TE gap above band 6 of a hexagonal photonic crystal of round holes, with plane group p3

Light in the plane of an infinite crystal obeys −∇·(∇H/ε) = (2πν)² H, for the field perpendicular to the plane, where ν is 1 over the vacuum wavelength. The cell is spanned by two unit vectors 120° apart. With centres in fractional coordinates, ε = 1 in discs of radius 0.23 centred at (0.1, 3/4), (1/4, 0.35) and (0.65, 0.9); and ε = 12 elsewhere. Bound max ν₆(k) and min ν₇(k) over the Brillouin zone.

Bounds, including that on |k|, are rounded outwards (lower ones down, upper ones up). So are the percentages that bound gap/midgap, which come from the printed bounds on ν.

Wave vectors are listed in the reciprocal basis, so exp(2πi G·r) is periodic for integers G = (h, j), and |G|² = (4/3)[h² + hj + j²]. The discs fill f = 3×π×0.23²/(√3/2) ≈ 0.5757 of the cell. So 1/ε has mean 0.6111 and Fourier coefficients (11/12) × f F S, where F = 2J₁(x)/x at x = 2π|G| × radius, and S is the mean of exp(−2πi G·r) over the centres. These are the first few, with each entry calculated from unrounded values:

G | G² | x | F | S | coefficient
(1, 0) | 4/3 | 1.67 | 0.690 | 0.074 − 0.260i | 0.0269 − 0.0945i
(1, 1) | 4 | 2.89 | 0.262 | −0.391 + 0.569i | −0.0541 + 0.0787i
(2, 0) | 16/3 | 3.34 | 0.123 | −0.333 − 0.634i | −0.0216 − 0.0412i
(1, 2) | 28/3 | 4.41 | −0.094 | −0.270 + 0.196i | 0.0134 − 0.0097i
(2, 1) | 28/3 | 4.41 | −0.094 | 0.616 + 0.056i | −0.0305 − 0.0028i
(3, 0) | 12 | 5.01 | −0.131 | 0.214 + 0.119i | −0.0148 − 0.0083i
(2, 2) | 16 | 5.78 | −0.109 | 0.270 − 0.196i | −0.0155 + 0.0112i

Write [g] for a function's matrix in the kept plane waves. Ritz's method, with [1/ε], gives upper bounds. By Cauchy–Schwarz, multiplication by a positive g is at least the operator that is [1/g]⁻¹ on those waves and 0 on the rest. Apply that to g = 1/ε − 1/c, with a constant c > 12. The omitted waves then decouple and see ε = c. So replacing [1/ε] by 1/c + [1/g]⁻¹ gives lower bounds, so long as each omitted wave has |k + G|² ≥ cν².

Symmetry and time reversal leave 1/6 of the zone, a triangle with corners Γ = (0, 0), K′ = (2/3, −1/3) and K = (1/3, 1/3). There |k| ≤ 0.667, so c = (least omitted |G| − 0.667)²/0.86², rounded down, serves up to ν = 0.86. The usual inverse rule, [ε]⁻¹, is the limit c → ∞, which has no such guarantee. Where a coarse search puts the edges:

waves | next G² | c | ν₆ at M = (1/2, 0) | ν₇ at M = (1/2, 0) | ν₇ by the inverse rule | time
19 | 28/3 | 7.71 | ≤ 1.078, no lower bound | ≤ 1.131, no lower bound | 0.769 | 2 ms
61 | 76/3 | 25.7 | [0.633, 0.812] | [0.732, 0.891] | 0.755 | 8 ms
199 | 76 | 87.6 | [0.652, 0.725] | [0.756, 0.815] | 0.759 | 79 ms
595 | 676/3 | 278 | [0.655, 0.689] | [0.760, 0.791] | 0.761 | 1.7 s

With 595 waves, the symmetry points and corners have:

k | vacuum ν² | ν₆ | ν₇
Γ | 0, 4/3 (×6) | [0.604, 0.636] | [0.804, 0.835]
M = (1/2, 0) | 1/3 (×2), 1 (×2), 7/3 (×4) | [0.655, 0.689] | [0.760, 0.791]
K′ | 4/9 (×3), 16/9 (×3), 28/9 (×6) | [0.647, 0.679] | [0.775, 0.811]

The quadratic form is convex in k. So on a triangle, the top Ritz value in the centre's six lowest states is greatest at a corner, and bounds ν₆ from above. Five triangles give ν₆ ≤ 0.718:

corners | its ν there
Γ, (1/3, −1/6), (1/6, 1/6) | 0.648, 0.689, 0.689
(1/6, 1/6), (1/3, −1/6), (1/3, 1/12) | 0.683, 0.690, 0.692
(1/6, 1/6), (1/3, 1/12), K | 0.691, 0.690, 0.697
(1/3, −1/6), (1/2, 0), K | 0.708, 0.699, 0.718
(1/3, −1/6), K′, (1/2, 0) | 0.699, 0.692, 0.711

For ν₇, take the lower-bound form, replace it by its tangent in k at the centre, and add a large penalty, of rank six, on its own six lowest states there. The least eigenvalue is then at most ν₇², and concave in k, so it's least at a corner. Five triangles give ν₇ ≥ 0.747:

corners | its ν there
Γ, (1/3, −1/6), (1/6, 1/6) | 0.800, 0.772, 0.772
(1/6, 1/6), (1/3, −1/6), (1/3, 1/12) | 0.776, 0.772, 0.764
(1/6, 1/6), (1/3, 1/12), K | 0.770, 0.764, 0.763
(1/3, −1/6), (1/2, 0), K | 0.760, 0.755, 0.749
(1/3, −1/6), K′, (1/2, 0) | 0.764, 0.765, 0.747

Now bisect the worst cell repeatedly, each half keeping its parent's bound if that is better.

triangles | max ν₆ ≤ | min ν₇ ≥ | gap/midgap ≥ | time
1 + 1 | 0.773 | 0.718 | not proved | 1.6 s
5 + 5 | 0.718 | 0.747 | 3.9% | 9.5 s
20 + 20 | 0.696 | 0.758 | 8.5% | 35 s
80 + 80 | 0.689 | 0.760 | 9.7% | 130 s

So 0.689 < ν < 0.760 has no TE mode. Conversely ν₆ ≥ 0.655 at M = (1/2, 0) and ν₇ ≤ 0.791 there too, which encloses both edges and limits the ratio to 18.9%. Before rounding, the cutoff's uncertainty in those two levels makes up nearly all of the enclosures' combined width. Those two Ritz states hold 82% and 77% of their electric energy where ε = 12.

With 301 waves and other sizes:

radius | max ν₆ | min ν₇
0.2 | [0.581, 0.610] | [0.674, 0.709]
0.22 | [0.617, 0.665] | [0.728, 0.769]
0.24 | [0.685, 0.761] | [0.789, 0.841]